A ladder of bounds on the lowest ¹Σ⁺, ³Σ⁺ and ³Π levels of He₄H⁷⁺ (line, R = 1.25 bohr)

Two electrons move in the continuum around fixed nuclei: He(1), He(2), He(3), H and He(4) lie on a line in that order, with spacing R, where R = 1.25. In atomic units Ĥ = h₁ + h₂ + 1/r₁₂, with h = −∇²/2 − 2/r_He(1) − 2/r_He(2) − 2/r_He(3) − 1/r_H − 2/r_He(4). Energies omit the nuclear repulsion, 2·2/1.25 + 2·4/1.25 + 2/2.5 + 2·4/2.5 + 2/3.75 + 4/3.75 + 4/5 = 16. The point group is C∞v, of whose rotations about the z axis only multiples of 45° are used to sort the states. In each of the sectors ¹Σ⁺ (totally symmetric), ³Σ⁺ and ³Π (transforming like x), the levels are E₀ ≤ E₁ ≤ …, with each multiplet counted once. Enclose E₀.

Bounds are rounded outwards (lower ones and ρ down, upper ones up). Percentage gaps come from the printed numbers.

The simplest bound unites the centres. With the hydrogen-like g_A = −∇²/2 − 9/r_A, h = (2/9)g_He(1) + (2/9)g_He(2) + (2/9)g_He(3) + (1/9)g_H + (2/9)g_He(4), so dropping the repulsion and filling each g's shells gives at least −81 for singlets (1s²) and −50.625 for triplets (1s 2s). The states of h below −2.41 are counted by the eigenvalues above 1 of its Birman–Schwinger kernel. Expanding that in 1425 Sturmians, with a bound on the rest, shows that eigenvalue number 16 is at most 0.986, so there are only 15: 7×σ + 3×π + δ. Gaussian orbitals |i⟩ approximate those, and 3×σ + 2×π more allow for correlation. Bounds on their residuals prove h ≥ Σ eᵢ|i⟩⟨i| − 2.41(1 − P), where P projects on all 22. These are the main ones used below, with their radius about the centre of charge, their mean inverse distance from each kind of centre (which shows where they sit) and their e:

orbital | √⟨r²⟩ | ⟨1/r_He(1)⟩ | ⟨1/r_He(2)⟩ | ⟨1/r_He(3)⟩ | ⟨1/r_H⟩ | ⟨1/r_He(4)⟩ | e
1σ | 1.16 | 0.69 | 1.63 | 1.34 | 0.54 | 0.31 | −6.390
2σ | 1.51 | 0.93 | 1.08 | 1.35 | 0.68 | 0.37 | −5.547
3σ | 2.30 | 0.59 | 0.47 | 0.55 | 0.99 | 1.34 | −4.773
4σ | 2.23 | 1.29 | 0.99 | 0.70 | 0.51 | 0.70 | −4.433
1π | 1.6 | 0.50 | 0.77 | 0.77 | 0.50 | 0.32 | −3.688
2π | 2.1 | 0.49 | 0.57 | 0.58 | 0.58 | 0.42 | −3.079
3π | 2.6 | 0.44 | 0.46 | 0.50 | 0.51 | 0.50 | −2.579

¹Σ⁺ has 10·11/2 (σ⊗σ) + 5·6/2 (π⊗π) + 1·2/2 (δ⊗δ) = 71 configurations. ³Σ⁺ has 10·9/2 (σ⊗σ) + 5·4/2 (π⊗π) = 55 configurations. ³Π has 10·5 (σ⊗π) + 5·1 (π⊗δ) = 55 configurations. Without repulsion a configuration has its bare energy, the sum of its e. A state with an electron outside P is only known to lie above −6.390 − 2.41 = −8.800, a ceiling on every bound from these orbitals. Bazley's projection restores part of the repulsion: by Cauchy–Schwarz, 1/r₁₂ is at least the operator that is (Q r₁₂ Q)⁻¹ on a set Q of configurations and 0 elsewhere, so that replacement lowers every level.

Alone in Q, a configuration is lifted by 1/⟨r₁₂⟩, which is less than its true ⟨1/r₁₂⟩, while the others stay at their bare energies. The lowest few are:

sector | configuration | bare | ⟨r₁₂⟩ | bare + 1/⟨r₁₂⟩ | ⟨1/r₁₂⟩
¹Σ⁺ | (1σ)² | −6.390 − 6.390 = −12.780 | 1.203 | −11.95 | 1.13
¹Σ⁺ | 1σ 2σ | −6.390 − 5.547 = −11.937 | 1.155 | −11.07 | 1.20
¹Σ⁺ | 1σ 3σ | −6.390 − 4.773 = −11.163 | 2.657 | −10.79 | 0.521
¹Σ⁺ | (2σ)² | −5.547 − 5.547 = −11.094 | 1.717 | −10.51 | 0.886
³Σ⁺ | 1σ 2σ | −6.390 − 5.547 = −11.937 | 1.863 | −11.40 | 0.623
³Σ⁺ | 1σ 3σ | −6.390 − 4.773 = −11.163 | 2.712 | −10.79 | 0.435
³Σ⁺ | 1σ 4σ | −6.390 − 4.433 = −10.823 | 2.117 | −10.35 | 0.588
³Σ⁺ | 2σ 3σ | −5.547 − 4.773 = −10.320 | 2.983 | −9.98 | 0.426
³Π | 1σ 1π | −6.390 − 3.688 = −10.078 | 1.776 | −9.51 | 0.661
³Π | 1σ 2π | −6.390 − 3.079 = −9.469 | 2.250 | −9.02 | 0.530
³Π | 2σ 1π | −5.547 − 3.688 = −9.235 | 1.936 | −8.72 | 0.612
³Π | 1σ 3π | −6.390 − 2.579 = −8.969 | 2.727 | −8.60 | 0.453

With Q made of all configurations of the lowest orbitals (13 s in all), each sector's first two levels are bounded as follows:

orbitals | size of Q in ¹Σ⁺ | E₀ ≥ | E₁ ≥ | size of Q in ³Σ⁺ | E₀ ≥ | E₁ ≥ | size of Q in ³Π | E₀ ≥ | E₁ ≥
1 | 1 | −11.949 | −11.937 | 0 | −11.937 | −11.163 | 0 | −10.078 | −9.469
2 | 3 | −11.919 | −11.163 | 1 | −11.401 | −11.163 | 0 | −10.078 | −9.469
3 | 6 | −11.909 | −11.071 | 3 | −11.388 | −10.823 | 0 | −10.078 | −9.469
4 | 10 | −11.890 | −11.050 | 6 | −11.371 | −10.781 | 0 | −10.078 | −9.469
7 | 16 | −11.878 | −11.037 | 10 | −11.364 | −10.771 | 5 | −9.511 | −9.469
15 | 35 | −11.866 | −11.021 | 24 | −11.362 | −10.770 | 24 | −9.489 | −9.012
18 | 47 | −11.849 | −11.015 | 34 | −11.355 | −10.768 | 36 | −9.473 | −9.009
22 | 71 | −11.839 | −10.999 | 55 | −11.353 | −10.768 | 55 | −9.467 | −8.997

For a normalized ψ of K symmetrized correlated Gaussians, λ = ⟨Ĥ⟩ is an upper bound and r = (Ĥ − λ)ψ is the residual. If λ < ρ ≤ E₁, then (Ĥ − E₀)(Ĥ − ρ) ≥ 0, which gives Temple's E₀ ≥ λ − ‖r‖²/(ρ − λ). Even with half its kinetic energy, h is certified to stay above −10. So with T the electrons' kinetic energy and any s > 0, Ĥ + c ≥ (T + s)/2 for c = 20 + s/2. Dividing the product by Ĥ + c discounts the residual's short wavelengths, and gives the weighted bound E₀ ≥ λ − μ(ρ + c)/(ρ − λ) for a certified μ ≥ 2⟨r|(T + s)⁻¹|r⟩. Both norms are rounded up far enough to cover the rounding of λ.

¹Σ⁺ has ρ = −10.999, s = 5 and c = 22.5:

K | λ | ‖r‖² | μ | Temple's bound | weighted bound | seconds
4 | −11.548 | 9.83 | 0.310 | −29.5 | −18.043 | 0.08
8 | −11.686 | 7.83 | 0.156 | −23.1 | −14.298 | 0.2
16 | −11.749 | 5.50 | 0.0602 | −19.09 | −12.673 | 0.4
32 | −11.776 | 3.58 | 0.0191 | −16.39 | −12.059 | 0.8
64 | −11.7840 | 1.73 | 0.00393 | −13.99 | −11.8416 | 2.7
128 | −11.78560 | 0.898 | 0.000607 | −12.93 | −11.79448 | 7.7
256 | −11.785816 | 0.339 | 6.06×10⁻⁵ | −12.217 | −11.786702 | 28

In the last row ρ − λ = 0.786816, so the weighted bound subtracts 6.06×10⁻⁵·11.501/0.786816 ≤ 0.000886.

³Σ⁺ has ρ = −10.768, s = 5 and c = 22.5:

K | λ | ‖r‖² | μ | Temple's bound | weighted bound | seconds
4 | −11.083 | 10.6 | 0.322 | −44.8 | −23.076 | 0.07
8 | −11.221 | 8.09 | 0.160 | −29.1 | −15.365 | 0.2
16 | −11.296 | 6.00 | 0.0640 | −22.7 | −12.719 | 0.3
32 | −11.325 | 4.15 | 0.0227 | −18.78 | −11.804 | 0.7
64 | −11.3347 | 2.02 | 0.00461 | −14.90 | −11.4302 | 2.1
128 | −11.3365 | 1.01 | 0.000702 | −13.12 | −11.3510 | 6.7
256 | −11.33682 | 0.373 | 6.65×10⁻⁵ | −11.993 | −11.33820 | 26

In the last row ρ − λ = 0.56882, so the weighted bound subtracts 6.65×10⁻⁵·11.732/0.56882 ≤ 0.00138.

³Π has ρ = −8.997, s = 5 and c = 22.5 (its Gaussians also reach ³Φ, which Bazley's bound puts above −8.800):

K | λ | ‖r‖² | μ | Temple's bound | weighted bound | seconds
4 | −9.285 | 5.02 | 0.163 | −26.8 | −16.928 | 0.1
8 | −9.379 | 4.37 | 0.0954 | −20.9 | −12.752 | 0.2
16 | −9.425 | 3.03 | 0.0380 | −16.51 | −10.624 | 0.6
32 | −9.442 | 1.87 | 0.0115 | −13.65 | −9.791 | 1.4
64 | −9.4478 | 0.944 | 0.00253 | −11.55 | −9.5236 | 4.0
128 | −9.4488 | 0.533 | 0.000580 | −10.63 | −9.4662 | 13
256 | −9.44910 | 0.217 | 9.74×10⁻⁵ | −9.930 | −9.45201 | 50

In the last row ρ − λ = 0.45210, so the weighted bound subtracts 9.74×10⁻⁵·13.503/0.45210 ≤ 0.00291.

Here are the lower bounds together. In brackets is each one's gap to the best upper bound, relative to the ionization energy (the ion's ground energy, from a separate trial function, less this level's upper bound: −6.387 + 11.785 = 5.398 for ¹Σ⁺, −6.387 + 11.336 = 4.949 for ³Σ⁺, −6.387 + 9.449 = 3.062 for ³Π).

method | ¹Σ⁺ | ³Σ⁺ | ³Π
united centres | −81 (1282%) | −50.625 (794%) | −50.625 (1345%)
bare | −12.780 (18%) | −11.937 (12%) | −10.078 (21%)
Bazley, one configuration | −11.949 (3.0%) | −11.401 (1.3%) | −9.515 (2.2%)
Bazley, 22 orbitals | −11.839 (0.99%) | −11.353 (0.33%) | −9.467 (0.58%)
Temple | −12.217 (8.0%) | −11.993 (13%) | −9.930 (16%)
weighted | −11.786702 (0.016%) | −11.33820 (0.028%) | −9.45201 (0.095%)
E₀ ∈ | [−11.786702, −11.785816] | [−11.33820, −11.33682] | [−9.45201, −9.44910]

³Σ⁺ − ¹Σ⁺ is in [0.447616, 0.449882], and the first row whose bound on ³Σ⁺ proves that order is "Bazley, one configuration". ³Π − ¹Σ⁺ is in [2.333806, 2.337602], and the first row whose bound on ³Π proves that order is "bare". Adding 16 for the centres puts ¹Σ⁺ above 4.213, at least 8.213 above separated ground-state He⁺ + He⁺ + He²⁺ + He²⁺ + H⁺ (−2 − 2 = −4). Adding 16 for the centres puts ³Σ⁺ above 4.661, at least 8.661 above separated ground-state He⁺ + He⁺ + He²⁺ + He²⁺ + H⁺. The lowest triplet is ³Σ⁺, as the same methods give ³Π ≥ −9.45201 and at least −8.800 in every other sector. The last trial functions have these means, which are not bounds (Σ runs over the electrons, and equivalent centres are averaged):

state | kinetic energy | r₁₂ | 1/r₁₂ | Σ1/r_He(1) | Σ1/r_He(2) | Σ1/r_He(3) | Σ1/r_H | Σ1/r_He(4)
¹Σ⁺ | 3.893 | 1.51 | 0.863 | 1.471 | 2.932 | 2.649 | 1.138 | 0.650
³Σ⁺ | 4.429 | 2.05 | 0.564 | 1.695 | 2.538 | 2.574 | 1.271 | 0.723
³Π | 3.338 | 1.99 | 0.587 | 1.193 | 2.299 | 2.018 | 1.051 | 0.652